Weighted clusters for the spin-1/2 Heisenberg model on the square-kagome lattice, J = (0.5, 1)

Spins 1/2 sit on the infinite square-kagome lattice (corner-sharing triangles around squares and octagons). Its 2D cell has six sites (A1, A2, B1 to B4), and B2(0,1) is B2 shifted by (0,1) cells. Each cell's twelve bonds form two symmetry classes:
class 1, J₁ = 0.5: A1–B1, A1–B2(0,1), A1–B3, A1–B4(0,1), A2–B1(−1,0), A2–B2(−1,0), A2–B3, A2–B4 (making a connected net)
class 2, J₂ = 1: B1–B2, B1–B3, B2–B4, B3–B4 (making squares)
H = Σ J Sᵢ·Sⱼ counts each bond once, with ħ = 1. Bound the ground-state energy per site, e.

Bounds are rounded outwards (lower ones down, upper ones up). Gaps and percentages come from the printed numbers.

Let c₁, c₂ be the means of ⟨S·S⟩ over each class. Then e = (2/3)c₁ + (2/3)c₂. Adding angular momenta shows 2c₂ ≥ −1 on a two-arm star (B1, B2, B3) and 2c₁ + c₂ ≥ −3/4 on a triangle (A1, B1, B3). Multiplying by 1/6 and 1/3 and summing gives e ≥ −0.4167.

Any state bounds e from above. These repeat a unit along the given cell vectors, perhaps with commuting or disjoint gates on top, so that interval arithmetic can evaluate them on the infinite lattice.
optimized unit | repeated by | e ≤
six unentangled spins | (1,0) (0,1) | −0.1875 + 10⁻⁶
six spins with 12 commuting gates exp(−iθSᶻSᶻ), one a bond, in local axes | (1,0) (0,1) | −0.2913
one 12-site cluster | (1,1) (1,−1) | −0.3492
two 12-site clusters joined by five 4-site gates | (2,−2) (1,1) | −0.3508

For Anderson's cluster bound, spread one cell's total couplings, 4 for c₁ and 4 for c₂, over the matching terms in a cluster, to make an operator W. Averaged over its symmetry copies, ⟨W⟩ = 6e in the ground state, so e ≥ λ/6 for its lowest eigenvalue λ. The weights can be tuned, and other terms added with weights that cancel over equivalent places, since neither changes that average. These are six of 49 clusters tried with tuned weights, each the best trade-off of bound and simplicity in its size range, except IV, picked as a weaker contrast:
I, B1 with its four neighbours: B1, B2, B3, A1, A2(1,0)
II, a class-2 square with its four neighbours: B1, B2, B4, B3, A1, A2, A1(0,−1), A2(1,0)
III, B1 with its four neighbours and five further sites: B1, B2, B3, B4, A1, A2(1,0), A2, A1(0,−1), B2(0,1), B3(1,0)
IV, A1 with its four neighbours and six further sites: A1, B1, B3, B2(0,1), B4(0,1), B2, B4, B1(0,1), B3(0,1), A1(0,1), A1(0,−1)
V, B1 with its four neighbours and seven further sites: B1, B2, B3, B4, A1, A2(1,0), A2, A1(0,−1), B2(0,1), B3(1,0), B4(1,0), B4(0,1)
VI, A1 with its four neighbours and ten further sites: A1, B1, B3, B2(0,1), B4(0,1), B2, B4, B1(0,1), B3(0,1), A1(0,1), A1(0,−1), A2, A2(1,0), A2(0,1), A2(1,1)

The table has certified lower bounds on e, with the number of free weights in brackets. The gap is from a row's best bound to the best trial state's energy, relative to that energy's magnitude, 0.3508.
cluster | sites | bonds by class | equal weights | tuned weights | added pair terms | added four-site terms | gap | seconds
I | 5 | 4+2 | −0.4069 | −0.3642 (1) | none free | none free | 3.8% | <0.1
II | 8 | 8+4 | −0.3586 | none free | none free | none free | 2.2% | <0.1
III | 10 | 10+4 | −0.4408 | −0.3585 (5) | −0.3585 (11) | −0.3585 (87) | 2.2% | 0.5
IV | 11 | 8+8 | −0.3998 | −0.3773 (3) | −0.3773 (4) | −0.3620 (13) | 3.2% | 0.3
V | 12 | 12+6 | −0.4058 | −0.3581 (7) | −0.3581 (20) | not run | 2.1% | 0.3
VI | 15 | 16+8 | −0.3567 | −0.3564 (5) | −0.3546 (10) | not run | 1.1% | 9
On VI, tuned weights close 5.1% of the gap from −0.3567 and added pair terms 31%. The 10 sites of III beat the 11 of IV by 0.0035.

Number the sites of II from 1 to 8. Equal weights put 0.5 for c₁ on 1–5, 1–8, 2–7, 2–8, 3–6, 3–7, 4–5, 4–6; 1 for c₂ on 1–2, 1–4, 2–3, 3–4. For total Sᶻ = 0, 1, 2, 3, 4, W's lowest levels are −2.1514, −2.1076, −2.0379, −0.5000, 2.0000. Interval Cholesky factorization proves W ≥ −2.1514, so e ≥ −0.3586.

The best lower bound is the table's entry for VI with added pair terms, whose certificate isn't printed. So −0.3546 ≤ e ≤ −0.3508, which is 0.1633 to 0.1671 below the unentangled state's −0.1875. Diagonalizing 18 sites with periods (1,1) (1,−2) gives an uncertified −0.3512.
uncertified mean | optimum of cluster VI | best trial state | difference × coefficient in e
c₁ | −0.0694 | −0.0568 | 0.0084
c₂ | −0.4624 | −0.4695 | −0.0047
The last column adds up to 0.0037, which differs from cluster VI's gap of 0.0038 owing to rounding.

Retuning cluster V, without added terms, at other values of J₁ gives these bounds, beside its uncertified means:
J₁ | e ≥ | c₁ | c₂
−0.1 | −0.3342 | 0.01 | −0.50
0.1 | −0.3343 | −0.01 | −0.50
0.3 | −0.3419 | −0.04 | −0.49
0.7 | −0.3829 | −0.11 | −0.42
0.9 | −0.4315 | −0.22 | −0.25
1.3 | −0.5601 | −0.26 | −0.17
Used as a trial state at another J₁, the original ground state has energy e + ((4/3)c₁)(J₁ − 0.5), which can't be below that row's bound. Since e ≤ −0.3508, J₁ = 0.7 gives c₁ ≥ (−0.3829 + 0.3508)/(4/15) ≥ −0.121 and J₁ = 0.3 gives c₁ ≤ (−0.3419 + 0.3508)/(−4/15) ≤ −0.033.